Exactly solvable pieces for the spin-1/2 Heisenberg model on the diamond-decorated body-centred cubic lattice, J = (1, 1)

Spins 1/2 sit on the infinite body-centred cubic lattice with every bond replaced by a bonded pair of sites, each joined to both its ends. Its 3D cell has nine sites (A, B1 to B8), and B1(1,0,0) is B1 shifted by (1,0,0) cells. Each cell's 20 bonds form two symmetry classes:
class 1, J₁ = 1: A–B1, A–B1(1,0,0), A–B2, A–B2(−1,−1,−1), A–B3, A–B3(0,0,1), A–B4, A–B4(0,1,0), A–B5, A–B5(0,0,1), A–B6, A–B6(0,1,0), A–B7, A–B7(1,0,0), A–B8, A–B8(−1,−1,−1) (making a connected net)
class 2, J₂ = 1: B1–B7, B2–B8, B3–B5, B4–B6 (making dimers)
H = Σ J Sᵢ·Sⱼ counts each bond once, with ħ = 1. Bound the ground-state energy per site, e.

Decimal bounds are rounded outwards (lower ones down, upper ones up). Gaps and percentages come from the printed numbers.

Let cₖ be the mean of ⟨S·S⟩ over class k. The classes have 16/9 and 4/9 bonds per site, so e = (16/9)c₁ + (4/9)c₂. An operator inequality on a small piece, averaged over its symmetry copies, constrains c₁ and c₂ in any state. Minimizing e under such constraints gives a lower bound. A piece's sites are numbered as listed, and a sum of spins shares its letter with its quantum number.

Single bonds allow −3/4 ≤ c₁, c₂ ≤ 1/4, so e ≥ −5/3, with the optimum c = (−3/4, −3/4).

Stars.
(a) On the three-arm star {B1, A, B7, A(−1,0,0)}, K = S₂+S₃+S₄ and T = S₁+K give S₁·K = (1/2)T(T+1) − (1/2)K(K+1) − 3/8, with minimum −5/4 at (K, T) = (3/2, 1) (next −3/4 at (1/2, 0), then 1/4 at (1/2, 1)). Its bonds 1–2, 1–4 (class 1) and 1–3 (class 2) give 2c₁ + c₂ ≥ −5/4, which the last optimum's −9/4 violates.
(b) On the 16-arm star {A, B1, B2, B3, B4, B5, B6, B7, B8, B1(1,0,0), B3(0,0,1), B4(0,1,0), B5(0,0,1), B6(0,1,0), B7(1,0,0), B2(−1,−1,−1), B8(−1,−1,−1)}, K = S₂+…+S₁₇ and T = S₁+K give S₁·K = (1/2)T(T+1) − (1/2)K(K+1) − 3/8, with minimum −9/2 at (K, T) = (8, 15/2) (next −4 at (7, 13/2), then −7/2 at (6, 11/2)). Its 16 bonds of class 1 give 16c₁ ≥ −9/2, which the last optimum's −12 violates.
By (a) and (b), e = (4/9)(2c₁ + c₂) + (1/18)(16c₁) ≥ −5/9 − 1/4 = −29/36, now at c = (−9/32, −11/16).

Simplices.
(c) On the triangle {A, B1, B7}, T = S₁+S₂+S₃ gives S₁·S₂ + S₁·S₃ + S₂·S₃ = (1/2)T(T+1) − 9/8, with minimum −3/4 at T = 1/2 (next 3/4 at 3/2). Its bonds 1–2, 1–3 (class 1) and 2–3 (class 2) give 2c₁ + c₂ ≥ −3/4, which the last optimum's −5/4 violates.
By (b) and (c), e = (1/18)(16c₁) + (4/9)(2c₁ + c₂) ≥ −1/4 − 1/3 = −7/12, now at c = (−9/32, −3/16).

Complete multipartite pieces.
(d) On the square {A, A(1,0,0), B1(1,0,0), B7(1,0,0)} (opposite corners first), K = S₁+S₂, L = S₃+S₄ and T = K+L give K·L = (1/2)T(T+1) − (1/2)L(L+1) − (1/2)K(K+1), with minimum −2 at (K, L, T) = (1, 1, 0) (next −1 at (1, 1, 1)). Its four bonds of class 1 give 4c₁ ≥ −2, which the last optimum's −9/8 satisfies.
They gain nothing, as c = (−9/32, −3/16) still satisfies the one inequality kept for these pieces.

Pieces with weighted inner bonds gain nothing, as c = (−9/32, −3/16) still satisfies all 7 inequalities kept for these pieces, which aren't listed here.

Trial states give upper bounds.
Put B1, B2, B3, B4, B5, B6, B7 and B8 down and A up in every cell. Then 16 of 16 and 0 of 4 bonds are antiparallel, so c = (−1/4, 1/4) and e ≤ −1/3 < −0.3333.
On each antiparallel bond, with i up and j down, now apply exp(−2iθ SˣᵢSʸⱼ), and write s = sin θ, u = cos θ. These gates commute, and a partner of spin S shortens a site's mean spin by u^(2S). Summing 2S over a site's partners gives m = 16 (A) and 2 (B1, B2, B3, B4, B5, B6, B7, B8). With g = uᵐ⁻¹, a gated bond's ⟨S·S⟩ is multiplied by gᵢgⱼ + s(gᵢ + gⱼ), and any other's by u^(2S) for each partner that its ends don't share:
  c₁ = −(1/4)u¹⁶ − (1/4)su − (1/4)su¹⁵
  c₂ = 1/4
At s = 0.12, c ≈ (−0.2793, 0.25) and e ≤ −0.3854.
Or isolate the bonds {A, B1}, {B2, B8}, {B3, B5} and {B4, B6}, repeated in every cell, and leave the other spin unpolarized. Rotation-averaged ground states make all other bonds vanish. So e ≤ (−4 × 3/4)/9 = −1/3 < −0.3333.

Each row keeps the pieces above it, except in the last column. Gaps run from the exact fractions above to the −0.3854 of the gated state, relative to its magnitude.
pieces added | inequalities kept for these pieces (the strongest for each left side) | e ≥ | gap | e ≥ from these and single bonds
single bonds | 4 | −1.6667 | 332% | −1.6667
stars | 3 | −0.8056 | 109% | −0.8056
simplices | 1 | −0.5834 | 51% | −0.7778
complete multipartite pieces | 1 | −0.5834 | 51% | −1.2223
pieces with weighted inner bonds | 7 | −0.5834 | 51% | −0.7778
The last column also rests on:
  4c₁ + 2c₂ ≥ −3/2, from weights 2 (3–4) and 1 (1–3, 1–4, 2–3, 2–4) on the braced square {A, A(1,0,0), B1(1,0,0), B7(1,0,0)}
  for simplices, e = (4/9)(−c₂) + (8/9)(2c₁ + c₂) ≥ −1/9 − 2/3 = −7/9
  for complete multipartite pieces, e = (4/9)c₂ + (4/9)(4c₁) ≥ −1/3 − 8/9 = −11/9
  for pieces with weighted inner bonds, e = (4/9)(−c₂) + (4/9)(4c₁ + 2c₂) ≥ −1/9 − 2/3 = −7/9
Of the inequalities kept in all rows together, seven aren't printed above, as no bound in the table needs them.

So −0.5834 ≤ e ≤ −0.3854. The gated state leaves slack 0.0312 in (b) and 0.4414 in (c). Multiplied by 1/18 and 4/9, that is 1% and 99% of the gap of 0.1980. With e ≤ −0.3854, single bonds and the lettered inequalities force −0.282 ≤ c₁ ≤ −0.058; c₂ ≥ −0.633.